Two-sided bounds on the ionization energies of ScCl

ScCl has a bond of 2.23 Å, with z pointing from Sc to Cl. Ĥ is the Coulomb Hamiltonian of 8 electrons (30 more are frozen) in 9 orbitals: 10σ² 4π⁴ 11σ² of Hartree–Fock (RHF) in def2-TZVP, and the 5 virtual combinations closest to the MINAO space. Its rounded integrals define a finite-basis problem, not the continuum one. Energies are in eV, with totals counted from E(RHF) = −1219.306 Eh. The Fock levels are 10σ −13.42 (91% on Cl), 4π −12.43 (95% on Cl), 11σ −6.66 (99% on Sc), 1δ 2.30 (100% on Sc), 5π 2.96 (95% on Sc) and 12σ 3.28 (86% on Sc). Percentages are uncertified weights of orbitals on atoms and, below, of vectors in excitations i → a of the RHF determinant (only the largest are listed).

ψ is the lowest of 1380 ¹A₁ states (in C₂v). Bound the vertical ionization energies I₁ ≤ I₂ ≤ …, counted within each symmetry, to ²A₁ and ²B₂ states of ScCl⁺ in the same orbitals, with trial spaces of up to n + 1 holes and n particles (1h, 2h1p, …) and sharp floors under higher levels. Bounds are rounded outwards. Widths are taken from the printed bounds; other table entries, intermediate steps and diagnostics use unrounded values.

As exceptions, the intervals for I + ε and comparisons between bounds come from the printed numbers. In the tables, the Ritz value θ₁ is an upper bound, and so is rounded up.

A converged Temple bound fixes ψ's energy at −0.4642. Counted from there, Ritz values θ_j are upper bounds on I_j. Let W be the Gram matrix of their residuals, with W₁₁ = σ₁². Let β_m be level m + 1, rounded down after an untimed diagonalization and proved by a Cholesky factorization, so that I_(m+1) ≥ β_m. If θ_m < β_m, the eigenvalues of the m×m matrix θ_j δ_jk − W_jk/√((β_m − θ_j)(β_m − θ_k)) are lower bounds on I₁ to I_m (Lehmann; Temple for m = 1).

²A₁ has 1536 states, beginning with 98% 11σ² → 1δ, 87% 11σ hole, 87% 11σ² → 12σ and 92% 4π 11σ → 5π, and β₁ = 6.14, β₂ = 8.55 and β₃ = 11.36. The bare 11σ hole has θ = 6.663 + 0.464, and 42% of its variance is from 2h1p terms; its largest part is 27% 10σ 4π 11σ → 5π 12σ. At 4h3p, θ₁ = 5.864, θ₂ = 6.150, W₁₁ = 1.065, W₂₂ = 0.05004 and |W₁₂| = 0. Temple gives I₁ ≥ 5.864 − 1.065/(6.14 − 5.864) ≈ 2.0. For m = 2 the diagonal is 5.864 − 1.065/2.686 = 5.47 and 6.150 − 0.05004/2.400 = 6.13, so I₁ ≥ 5.46 and I₂ ≥ 6.12.
space | size | ms | θ₁ | σ₁ | I₁ ≥ (m = 1) | I₁ ≥ (m = 2) | I₁ ≥ (m = 3) | I₂ without β₁
1h | 2 | 5 | 7.13 | 3.11 | – | – | – | ≤ 13.89
2h1p | 24 | 4 | 6.10 | 2.27 | −97.96 | 2.24 | 3.95 | [5.11, 6.50]
3h2p | 162 | 5 | 6.07 | 2.46 | −79.94 | 3.63 | 4.93 | [5.99, 6.17]
4h3p | 556 | 26 | 5.87 | 1.03 | 2.01 | 5.46 | 5.66 | [6.1398, 6.1499]
5h4p | 1086 | 150 | 5.8459 | 0.114 | 5.8019 | 5.8410 | 5.8435 | [6.1477, 6.1491]
6h5p | 1428 | 810 | 5.8458 | 0.0245 | 5.8437 | 5.8455 | 5.8456 | [6.1489, 6.1490]
At 3h2p, m = 3 is 75 times as tight as Temple.

²B₂ has 1512 states, beginning with 98% 11σ² → 5π, 95% 4π 11σ → 1δ, 95% 4π 11σ → 1δ and 70% 4π hole, and β₁ = 11.02, β₂ = 11.05 and β₃ = 11.57. The bare 4π hole has θ = 12.430 + 0.464, and 57% of its variance is from 2h1p terms; its largest part is 29% 4π² → 5π. At 2h1p, Temple gives I₁ ≥ 6.811 − 1.964²/(11.02 − 6.811) ≈ 5.89.
space | size | ms | θ₁ | σ₁ | I₁ ≥ (m = 1) | I₁ ≥ (m = 2) | I₁ ≥ (m = 3)
1h | 1 | 2 | 12.90 | 3.77 | – | – | –
2h1p | 21 | 4 | 6.82 | 1.96 | 5.89 | – | –
3h2p | 156 | 5 | 6.78 | 2.17 | 5.66 | −22.02 | 5.79
4h3p | 546 | 21 | 6.62 | 0.778 | 6.47 | 4.74 | 6.48
5h4p | 1071 | 160 | 6.5999 | 0.0645 | 6.5989 | 6.5989 | 6.5990
6h5p | 1407 | 360 | 6.5999 | 0.0124 | 6.5997 | 6.5997 | 6.5998
At 3h2p, m = 2 is 26 times looser than Temple.

The best bounds, including those from β, compare with Koopmans' theorem (ε is the Fock level, as rounded) as follows, for the distinct tabulated levels enclosed to within 2 eV:
state | largest part | I | width/I | Koopmans' −ε | I + ε
1 ²A₁ | 98% 11σ² → 1δ | [5.8456, 5.8458] | 0.0034% | – | –
2 ²A₁ | 87% 11σ hole | [6.1489, 6.1490] | 0.0016% | 6.66 | [−0.5111, −0.5110]
1 ²B₂ | 98% 11σ² → 5π | [6.5998, 6.5999] | 0.0015% | – | –